A Landau-level droplet of eight spin-polarized fermions at L = 68 with Coulomb repulsion: bounds from smaller clusters

Eight spin-polarized fermions in the plane are restricted to one Landau level, with orbitals of angular momentum 0, 1, 2, … and total angular momentum L = 68, which leaves 9,749 states. A pair of relative angular momentum m (odd) has the energy V_m = (2m − 1)!!/(2m)!!, which is 1/r in the lowest level, scaled. Bound the least interaction energy E.

Bounds are rounded outwards (lower ones down, upper ones up), the certificate's constant down, and the first term of each S(x) up. Gaps come from the printed numbers.

The energy is Σ V_m n_m, where n_m ≥ 0 is the mean number of pairs with that m, so conditions on the n_m bound it from below. The m of the 28 pairs sum to 8/2 times the part of L that isn't in the centre of mass, so Σ m n_m ≤ 8·68/2 = 272, a mean m ≤ 68/7. The optimum, on the convex hull of V_m, is n₉ = 18 and n₁₁ = 10, with V₉ ≈ 0.1855 and V₁₁ ≈ 0.1682, so E ≥ 18·0.1855 + 10·0.1682 → 5.02.

The guiding-centre structure factor at wave number √x is a mean square. Averaged over directions, that says S(x) = 4 exp(x/2) + Σ n_m L_m(x) ≥ 0, with Laguerre's L_m. With the first term rounded up, that optimum has S(0.4) ≈ 4.89 + 18·(−0.492) + 10·(−0.445) ≈ −8.4. Imposing it at 19 points up to x = 5 gives 5.87, at n₃ ≈ 5.76, n₅ ≈ 8.81, n₁₁ ≈ 0.649, n₁₃ ≈ 3.43 and n₁₇ ≈ 9.35 (rounded afterwards). The rounded certificate is V_m ≥ 0.3557 − 0.0115 m + 0.0135 L_m(0.3) + 0.149 L_m(0.4) + 0.0226 L_m(1.2) for m = 1, 3, …, 67, so E ≥ 28·0.3557 − 0.0115·272 − 0.0135·4.65 − 0.149·4.89 − 0.0226·7.29 ≥ 5.87.

Clusters give another bound. Let e_k(M) be the least energy of k particles with angular momentum M. Any k of the eight have the same energy per pair as the whole, and a mean internal M ≤ 68(k − 1)/7, so the lower convex hull of e_k over all M ≤ 68 bounds that energy. Only M near the mean are listed, but the hull also takes in the others, bounded by diagonalization or by the hull for k − 1.
k = 3, mean M ≤ 136/7: for M = 15 to 24, e₃ ≥ 0.6234, 0.6234, 0.6117, 0.5682, 0.5682, 0.5597, 0.5255, 0.5255, 0.5188, 0.4912. The hull rests on M = 18 and 21, so E ≥ (28/3)·[(11/21)·0.5682 + (10/21)·0.5255] ≥ 5.11.
k = 4, mean M ≤ 204/7: for M = 25 to 34, e₄ ≥ 1.2838, 1.219, 1.219, 1.2018, 1.1857, 1.1322, 1.1322, 1.1183, 1.1052, 1.0617. The hull rests on M = 26 and 30, so E ≥ (28/6)·[(3/14)·1.219 + (11/14)·1.1322] ≥ 5.37.

From above, the best single configuration, in the orbitals 5, 6, 7, 8, 9, 10, 11, 12, has n₁, n₃, …, n₁₅ ≈ 4.12, 2.95, 2.43, 2.40, 2.47, 2.79, 2.96, 2.93 and, from all its unrounded n_m, E ≤ 6.54. Diagonalization gives 1.31, 6.39, 3.42, 2.69, 2.68, 2.50, 2.06, 1.65 and E ≤ 6.19.
bound | largest matrix | E ≥ | gap/6.19 | time
pairs | 1 | 5.02 | 19% | –
pairs and S(x) | 1 | 5.87 | 5.2% | 70 ms
k = 3 | 48 | 5.11 | 17% | 20 ms
k = 4 | 441 | 5.37 | 13% | 0.3 s

For L = 65 to 70, the best of these methods, rerun at each L, put E in [6.02, 6.35], [5.97, 6.25], [5.92, 6.24], [5.87, 6.19], [5.83, 6.14], [5.78, 6.03].